Ising model on the Lieb lattice, with J₁, J₃, J₃′ and J₃″

The infinite Lieb lattice consists of the integer points (x, y) with no odd coordinate (type A) or one (type B), with metric R² = x² + y². Each site has a spin σ = ±1, and H = Σ J σᵢσⱼ, counting each pair once, with couplings labelled by symmetry class.

class | R² | example | pairs per site
1 | 1 | (0,0) to (1,0), A–B | 4/3
3 | 4 | (0,0) to (2,0), A–A | 2/3
3′ | 4 | (−1,0) to (1,0), B–B, a site at its midpoint | 2/3
3″ | 4 | (0,1) to (2,1), B–B, no site at its midpoint | 2/3

Bound the ground-state energy per site, E₀, for (J₁, J₃, J₃′, J₃″) = (3, 1, 1, 1), (−3, 1, 1, 1), (3, 2, 2, −2), (3, 2, −2, 2) and (−2, 1, −1, 1).

With spatial averages C = ⟨σᵢσⱼ⟩, the energy per site is E = (4/3)J₁C₁ + (2/3)J₃C₃ + (2/3)J₃′C₃′ + (2/3)J₃″C₃″. An inequality that holds in every state of a small cluster can be averaged over all the cluster's symmetry images. That makes it a linear constraint on these moments in any configuration, periodic or not. Below, a, b, c, … are the values on a cluster's sites, in order, and brackets give the classes of their pairs. Each step adds a constraint that the last optimum violates, and minimizes E again. The steps were picked from a wider search, with the final certificate known.

For (3, 1, 1, 1), E = 4C₁ + (2/3)C₃ + (2/3)C₃′ + (2/3)C₃″. Term by term, E ≥ −6 at the moments (C₁, C₃, C₃′, C₃″) = (−1, −1, −1, −1).
On the straight row a (−1,0), b (0,0), c (1,0) [ab, bc in class 1; ac in 3′], ⟨(a+b+c)²⟩ = 3 + 4C₁ + 2C₃′ ≥ 1, as the sum is odd, so L₁ = 1 + 2C₁ + C₃′ ≥ 0. It was −2 at the last optimum; now linear programming gives E ≥ −14/3 at (−1, −1, 1, −1).
On the straight row a (0,0), b (1,0), c (2,0) [ab, bc in 1; ac in 3], (a+b+c)² ≥ 1 gives L₂ = 1 + 2C₁ + C₃ ≥ 0. It was −2; now E ≥ −10/3 at (−1, 1, 1, −1).
On the rectangle a (2,0), b (0,0), c (0,1), d (2,1) [bc, da in 1; ab in 3; cd in 3″], one of a = b, b ≠ c, c ≠ d, d ≠ a must fail. Their failure rates obey (1 − C₃)/2 + 2(1 + C₁)/2 + (1 + C₃″)/2 ≥ 1, or L₃ = 2 + 2C₁ − C₃ + C₃″ ≥ 0. It was −2; now E ≥ −8/3 at (−1/2, 0, 0, −1).
The certificate is E + 8/3 = (2/3)L₁ + L₂ + (1/3)L₃ + (1/3)(1 + C₃″), in which no term is negative. From above, a search of periodic cells suggests σ = −1 only at (0,0), (2,0), (0,1), (1,2), (3,2), (2,3), with periods (4,0), (0,4) (12-site 2×2 cell). Per cell 12 of 16, 4 of 8, 4 of 8 and 8 of 8 pairs are antiparallel, which matches the optimum, so E₀ = −8/3.
Relative to the ordering energy (a uniformly random configuration’s energy minus this one’s), 8/3, the gap went 125%, 75%, 25%, 0, and dropping one constraint reopens it to 25% (L₁), 75% (L₂) or 25% (L₃). For general couplings the multipliers are 2J₃′/3 on L₁, (J₁ + J₃ − J₃′)/3 on L₂, (J₁ − J₃ − J₃′)/3 on L₃ and (J₃ + J₃′ + 2J₃″ − J₁)/3 on (1 + C₃″). Varying J₃″ alone, the proof holds for J₃″ ≥ 1/2. Below 1/2 the structure is beaten by σ = +1 on type A and σ = −1 on type B, with moments (−1, 1, 1, 1).

For (−3, 1, 1, 1), E = −4C₁ + (2/3)C₃ + (2/3)C₃′ + (2/3)C₃″. With L₁ to L₃, E ≥ −6 at (1, −1, −1, −1).
On the sites of L₁, (a−b+c)² ≥ 1 gives L₄ = 1 − 2C₁ + C₃′ ≥ 0. It was −2; now E ≥ −14/3 at (1, −1, 1, −1).
On the sites of L₂, (a−b+c)² ≥ 1 gives L₅ = 1 − 2C₁ + C₃ ≥ 0. It was −2; now E ≥ −10/3 at (1, 1, 1, −1).
On the rectangle a (2,0), b (2,1), c (0,1), d (0,0) [ab, cd in 1; da in 3; bc in 3″], one of a = b, b ≠ c, c = d, d = a must fail. Their failure rates obey 2(1 − C₁)/2 + (1 + C₃″)/2 + (1 − C₃)/2 ≥ 1, or L₆ = 2 − 2C₁ − C₃ + C₃″ ≥ 0. It was −2; now E ≥ −8/3 at (1/2, 0, 0, −1).
The certificate is E + 8/3 = (2/3)L₄ + L₅ + (1/3)L₆ + (1/3)(1 + C₃″). Take σ = −1 only at (0,0), (1,0), (0,1), (0,2), (3,2), (0,3), with periods (4,0), (0,4) (12-site 2×2 cell). Per cell 4 of 16, 4 of 8, 4 of 8 and 8 of 8 pairs are antiparallel, which matches the optimum, so E₀ = −8/3.
Relative to the ordering energy, 8/3, the gap went 125%, 75%, 25%, 0, and dropping one constraint reopens it to 25% (L₄), 75% (L₅) or 25% (L₆). The simpler choice of σ = −1 only where x − y ≡ 0, 1 mod 4 (6-site √2×√2 cell) has moments (0, −1, −1, −1), so the certificate's nonzero term is L₆ = 2, and it lies (1/3)·2 = 2/3 above the lower bound.

For (3, 2, 2, −2), E = 4C₁ + (4/3)C₃ + (4/3)C₃′ − (4/3)C₃″. With L₁ to L₆, E ≥ −4 at (0, −1, −1, 1).
The certificate is E + 4 = (4/3)L₁ + (2/3)L₂ + (2/3)(1 + C₃) + (4/3)(1 − C₃″). Take σ = −1 only at (0,0), (1,0), (0,1), (2,1), (1,2), (2,2), with periods (4,0), (0,4) (12-site 2×2 cell). Per cell 8 of 16, 8 of 8, 8 of 8 and 0 of 8 pairs are antiparallel, which matches the optimum, so E₀ = −4.
Relative to the ordering energy, 4, dropping one constraint reopens the gap to 33% (L₁) or 33% (L₂). As C₃′ = −1 + L₁ − L₂ + (1 + C₃), and C₃′ ≥ −1 always, any configuration within ε of E₀ has −1 ≤ C₃′ ≤ −1 + (3/2)ε.

For (3, 2, −2, 2), E = 4C₁ + (4/3)C₃ − (4/3)C₃′ + (4/3)C₃″. With L₁ to L₆, E ≥ −14/3 at (−1/2, 0, 1, −1).
The certificate is E + 14/3 = (5/3)L₂ + (1/3)L₃ + (4/3)(1 − C₃′) + (1 + C₃″). Take σ = −1 only at (0,0), (2,0), (0,1), (1,2), (3,2), (0,3), with periods (4,0), (0,4) (12-site 2×2 cell). Per cell 12 of 16, 4 of 8, 0 of 8 and 8 of 8 pairs are antiparallel, which matches the optimum, so E₀ = −14/3.
Relative to the ordering energy, 14/3, dropping one constraint reopens the gap to 71% (L₂) or 14% (L₃). In this structure (2,2) and (0,0) and their periodic copies can each change at no cost, and no two share a term, so the residual entropy is at least (1/6) ln 2 per site.

For (−2, 1, −1, 1), E = −(8/3)C₁ + (2/3)C₃ − (2/3)C₃′ + (2/3)C₃″. With L₁ to L₆, E ≥ −8/3 at (1/2, 0, 1, −1).
The certificate is E + 8/3 = L₅ + (1/3)L₆ + (2/3)(1 − C₃′) + (1/3)(1 + C₃″). Take σ = −1 only at (0,0), (1,0), (2,0), (3,0), (0,1), (0,3), with periods (4,0), (0,4) (12-site 2×2 cell). Per cell 4 of 16, 4 of 8, 0 of 8 and 8 of 8 pairs are antiparallel, which matches the optimum, so E₀ = −8/3.
Relative to the ordering energy, 8/3, dropping one constraint reopens the gap to 75% (L₅) or 25% (L₆). In this structure (2,0) and (0,2) and their periodic copies can each change at no cost, and no two share a term, so the residual entropy is at least (1/6) ln 2 per site.

The searches whose results were kept took 0.01 s, with candidate clusters and inequalities already listed.